4-state Potts model on the tetragonal lattice of chains, with J₁, J₂, J₃ and J₃′

The infinite tetragonal lattice of chains consists of the integer points (x, y, z), with metric R² = 3x² + 3y² + z². Each site has one of 4 colours s, and H = Σ J δ(sᵢ, sⱼ), counting each pair once, with couplings labelled by symmetry class.

class | R² | example | pairs per site
1 | 1 | (0,0,0) to (0,0,1) | 1
2 | 3 | (0,0,0) to (1,0,0) | 2
3 | 4 | (0,0,0) to (1,0,1), Δz = ±1 | 4
3′ | 4 | (0,0,0) to (0,0,2), Δz = ±2 | 1

Bound the ground-state energy per site, E₀, for (J₁, J₂, J₃, J₃′) = (−5, 3, −1, 4), (6, −1, −1, 1) and (−5, 2, −2, 1).

With spatial averages P = ⟨δ(sᵢ, sⱼ)⟩, the energy per site is E = J₁P₁ + 2J₂P₂ + 4J₃P₃ + J₃′P₃′. An inequality that holds in every state of a small cluster can be averaged over all the cluster's symmetry images. That makes it a linear constraint on these moments in any configuration, periodic or not. Below, a, b, c, … are the values on a cluster's sites, in order, and brackets give the classes of their pairs. Each step adds a constraint that the last optimum violates, and minimizes E again. The steps were picked from a wider search, with the final certificate known.

For (−5, 3, −1, 4), E = −5P₁ + 6P₂ − 4P₃ + 4P₃′. Term by term, E ≥ −9 at the moments (P₁, P₂, P₃, P₃′) = (1, 0, 1, 0).
On the right triangle a (0,0,0), b (1,0,0), c (0,0,1) [ac in class 1; ab in 2; bc in 3], weights 1, 1, −1 give ⟨Σ N²⟩ = 3 − 2P₁ + 2P₂ − 2P₃ ≥ 1, or L₁ = 1 − P₁ + P₂ − P₃ ≥ 0. Here N is the total weight of the sites of one colour, and 4 integers with a given sum have the least Σ N² when as equal as possible. It was −1 at the last optimum; now linear programming gives E ≥ −5 at (1, 0, 0, 0).
On the straight row a (0,0,0), b (0,0,1), c (0,0,2) [ab, bc in 1; ac in 3′], weights 1, −1, 1 give ⟨Σ N²⟩ = 3 − 4P₁ + 2P₃′ ≥ 1, or L₂ = 1 − 2P₁ + P₃′ ≥ 0. It was −1; now E ≥ −9/2 at (1/2, 0, 1/2, 0).
The certificate is E + 9/2 = 4L₁ + (1/2)L₂ + 2P₂ + (7/2)P₃′, in which no term is negative. From above, a search of periodic cells suggests colour 1 where 2x + 2y + z ≡ 0, 1 mod 4; otherwise colour 2 (4-site cell). Per cell 2 of 4, 0 of 8, 8 of 16 and 0 of 4 pairs are alike, which matches the optimum, so E₀ = −9/2.
Relative to the ordering energy (a uniformly random configuration’s energy minus this one’s), 1/4 + 9/2 = 19/4, the gap went 95%, 11%, 0, and dropping one constraint reopens it to 42% (L₁) or 11% (L₂). For general couplings the multipliers are −4J₃ on L₁, (4J₃ − J₁)/2 on L₂, 2J₂ + 4J₃ on P₂ and (J₁ − 4J₃ + 2J₃′)/2 on P₃′. Varying J₂ alone, the proof holds for J₂ ≥ 2.

For (6, −1, −1, 1), E = 6P₁ − 2P₂ − 4P₃ + P₃′. With L₁ and L₂, E ≥ −6 at (0, 1, 1, 0).
On the sites of L₁, weights 1, −1, 1 give ⟨Σ N²⟩ = 3 + 2P₁ − 2P₂ − 2P₃ ≥ 1, or L₃ = 1 + P₁ − P₂ − P₃ ≥ 0. It was −1; now E ≥ −4 at (0, 0, 1, 0).
On (0,0,0), (1,0,1), (0,0,2) [ab, bc in 3; ac in 3′], weights 1, −1, 1 give ⟨Σ N²⟩ = 3 − 4P₃ + 2P₃′ ≥ 1, or L₄ = 1 − 2P₃ + P₃′ ≥ 0. It was −1; now E ≥ −3 at (0, 1/2, 1/2, 0).
The certificate is E + 3 = 2L₃ + L₄ + 4P₁. Take colour 1 where x + y + z ≡ 0 mod 2; otherwise colour 2 (2-site cell). Per cell 0 of 2, 0 of 4, 8 of 8 and 2 of 2 pairs are alike, and the moments are (0, 0, 1, 1), so E₀ = −3.
Relative to the ordering energy, 1/4 + 3 = 13/4, the gap went 92%, 31%, 0, and dropping one constraint reopens it to 62% (L₃) or 31% (L₄). The simpler choice of colour 1 everywhere has moments (1, 1, 1, 1), so the certificate's nonzero term is P₁ = 1, and it lies 4·1 = 4 above the lower bound.

For (−5, 2, −2, 1), E = −5P₁ + 4P₂ − 8P₃ + P₃′. With L₁ to L₄, E ≥ −8 at (1, 1, 1, 1).
The certificate is E + 8 = 4L₁ + (1/2)L₂ + (1/2)L₄ + 3(1 − P₃). Take colour 1 everywhere. Per cell 1 of 1, 2 of 2, 4 of 4 and 1 of 1 pairs are alike, which matches the optimum, so E₀ = −8.
Relative to the ordering energy, −2 + 8 = 6, dropping one constraint reopens the gap to 67% (L₁) or 8.3% (L₄). Dropping just L₂ costs nothing. As P₂ = 1 + L₁ − (1/2)L₂ + (1/2)L₄ − 2(1 − P₃), and P₂ ≤ 1 always, any configuration within ε of E₀ has 1 − ε ≤ P₂ ≤ 1.

The searches whose results were kept took under 0.01 s, with candidate clusters and inequalities already listed.